Temple and Schur bounds for V₅ as a 5-site fragment of the triangular lattice

Site 1 is V⁴⁺ (s = 1/2); sites 2, 3, 4, 5 are V³⁺ (s = 1). H = Σ J Sᵢ·Sⱼ over 5 bonds (model values, cm⁻¹):
J = 40 on 1–3
J = 35 on 1–4
J = 30 on 4–5
J = 26 on 3–4
J = −12 on 2–3
Bound E(S), the lowest energy of total spin S, and find the ground state's spin.

Bounds are rounded outwards (lower ones down, upper ones up), and the squared elements w and the terms of Schur's sum are rounded up. Errors and differences come from the printed numbers.

With S(…) summing spins, H is H₀ = 40 S₁·S₃ + 30 S(1,3,5)·S₄ plus V = 5 S₁·S₄ − 12 S₂·S₃ − 4 S₃·S₄. If S(1,3), S(1,3,5) and S(1,3,4,5) have spins a, b and c, H₀ has Kambe's levels ε = 20 a(a+1) − 15 b(b+1) + 15 c(c+1) − 85. Piece by piece,
  5 S₁·S₄ ≥ −5×(1/2)×(1 + 1) = −5
  −12 S₂·S₃ ≥ −12×1×1 = −12
  −4 S₃·S₄ ≥ −4×1×1 = −4
So V ≥ −5 − 12 − 4 = −21.

By Weyl, a sector's nth level is at least its nth ε − 21; ρ is this bound for n = 2. Its first Kambe state has ⟨H⟩ = η ≥ E, where each bond of V adds J × projection factors × the dot product of the groups it joins. V's squared elements w to other states follow from 6j symbols, and only nonzero ones are listed. Temple gives E ≥ η − Σw/(ρ − η) if η < ρ. The Schur complement gives E ≥ L if L < ρ and Σ w/(ε − 21 − L) ≤ η − L.

S = 3/2, 12 multiplets: (a, b, c) = (1/2, 3/2, 1/2) at ε = −115, (3/2, 5/2, 3/2) at −85, (1/2, 1/2, 1/2) at −70, (1/2, 3/2, 3/2) at −70, …
  η = −115 + 5×(−1/9)×(−5/2) − 12×(20/27)×(1/2) − 4×(4/9)×(−5/2) = −2045/18, between −113.612 and −113.611, and ρ = −106.
  To (3/2, 5/2, 3/2) at −85: w = 12²×5/12 = 60
  To (1/2, 1/2, 1/2) at −70: w = (3×5 + 8×12 + 12×4)²×2/729 < 69.36
  To (1/2, 3/2, 3/2) at −70: w = 12²×200/729 < 39.51
  To (3/2, 3/2, 1/2) at −55: w = (3×5 − 12 + 3×4)²×20/729 < 6.173
  To (1/2, 1/2, 3/2) at −25: w = 12²×40/729 < 7.902
  To (3/2, 1/2, 1/2) at −10: w = (3×5 + 2×12 + 3×4)²×1/729 < 3.568
  To (3/2, 3/2, 3/2) at −10: w = 12²×40/729 < 7.902
  To (3/2, 1/2, 3/2) at 35: w = 12²×5/2916 < 0.247
  Temple: E ≥ −113.612 − 194.662/7.611 ≥ −139.19, worse than Weyl's −136.
  Schur: L = −121.45 works, as 60/15.45 + 69.36/30.45 + 39.51/30.45 + 6.173/45.45 + 7.902/75.45 + 3.568/90.45 + 7.902/90.45 + 0.247/135.45 ≤ 3.884 + 2.278 + 1.298 + 0.136 + 0.105 + 0.04 + 0.088 + 0.002 = 7.831 ≤ 7.838.

S = 1/2, 9 multiplets: (a, b, c) = (1/2, 3/2, 1/2) at ε = −115, (3/2, 5/2, 3/2) at −85, (1/2, 1/2, 1/2) at −70, (1/2, 3/2, 3/2) at −70, …
  η = −115 + 5×(−1/9)×(−5/2) − 12×(20/27)×(−1) − 4×(4/9)×(−5/2) = −1805/18, between −100.278 and −100.277, and ρ = −106.
  To (3/2, 5/2, 3/2) at −85: w = 12²×1/6 = 24
  To (1/2, 1/2, 1/2) at −70: w = (3×5 − 16×12 + 12×4)²×2/729 < 45.66
  To (1/2, 3/2, 3/2) at −70: w = 12²×80/729 < 15.81
  To (3/2, 3/2, 1/2) at −55: w = (3×5 + 2×12 + 3×4)²×20/729 < 71.36
  To (1/2, 1/2, 3/2) at −25: w = 12²×16/729 < 3.161
  To (3/2, 1/2, 1/2) at −10: w = (3×5 − 4×12 + 3×4)²×1/729 < 0.605
  To (3/2, 3/2, 3/2) at −10: w = 12²×16/729 < 3.161
  To (3/2, 1/2, 3/2) at 35: w = 12²×1/1458 < 0.09877
  Temple fails, as η ≥ ρ.
  Schur: L = −110.69 works, as 24/4.69 + 45.66/19.69 + 15.81/19.69 + 71.36/34.69 + 3.161/64.69 + 0.605/79.69 + 3.161/79.69 + 0.09877/124.69 ≤ 5.118 + 2.319 + 0.803 + 2.058 + 0.049 + 0.008 + 0.04 + 0.001 = 10.396 ≤ 10.412.

S = 5/2, 9 multiplets: (a, b, c) = (3/2, 5/2, 3/2) at ε = −85, (1/2, 3/2, 3/2) at −70, (1/2, 1/2, 3/2) at −25, (3/2, 3/2, 3/2) at −10, …
  η = −85 + 5×(1/5)×(−7/2) − 12×(14/25)×(3/2) − 4×(2/5)×(−7/2) = −92.98, and ρ = −91.
  To (1/2, 3/2, 3/2) at −70: w = (5×5 + 2×12 + 5×4)²×3/250 = 57.132
  To (3/2, 3/2, 3/2) at −10: w = (5×5 − 4×12 − 10×4)²×3/1250 = 9.5256
  To (3/2, 5/2, 5/2) at −10: w = 12²×392/1875 < 30.11
  To (1/2, 3/2, 5/2) at 5: w = 12²×7/2250 = 0.448
  To (3/2, 3/2, 5/2) at 65: w = 12²×14/5625 = 0.3584
  Temple: E ≥ −92.98 − 97.574/1.98 ≥ −142.26, worse than Weyl's −106.
  Schur: L = −99.95 works, as 57.132/8.95 + 9.5256/68.95 + 30.11/68.95 + 0.448/83.95 + 0.3584/143.95 ≤ 6.384 + 0.139 + 0.437 + 0.006 + 0.003 = 6.969 ≤ 6.97.

Diagonalization certifies −117.4577 ≤ E(3/2) ≤ −117.4576. Errors from that upper end, relative to η − E ≈ −113.611 + 117.4576 = 3.8466, with Schur and Ritz keeping the lowest Kambe states exactly:
  Weyl: ≥ −136 (482%)
  Temple: ≥ −139.19 (565%)
  1 state: ≥ −121.45 (104%), ≤ −113.611 (100%)
  2 states: ≥ −119.19 (45%), ≤ −115.15 (60%)
  4 states: ≥ −117.70 (6.3%), ≤ −116.97 (13%)
  5 states: ≥ −117.507 (1.3%), ≤ −117.32 (3.6%)
  9 states: ≥ −117.4603 (0.070%), ≤ −117.444 (0.35%)
  11 states: ≥ −117.4578 (<0.01%), ≤ −117.4570 (0.016%)
Second-order perturbation theory, −113.611 − 60/30 − 69.36/45 − 39.51/45 − 6.173/60 − 7.902/90 − 3.568/105 − 7.902/105 − 0.247/150 ≈ −118.33, is too low by 23% of η − E.

For other spins Weyl gives E(7/2) ≥ −31 from (3/2, 5/2, 5/2), E(9/2) ≥ 74 from (3/2, 5/2, 7/2). So S = 3/2 is lowest, by between −110.69 + 117.4576 = 6.7676 and −100.277 + 117.4577 = 17.1807 cm⁻¹.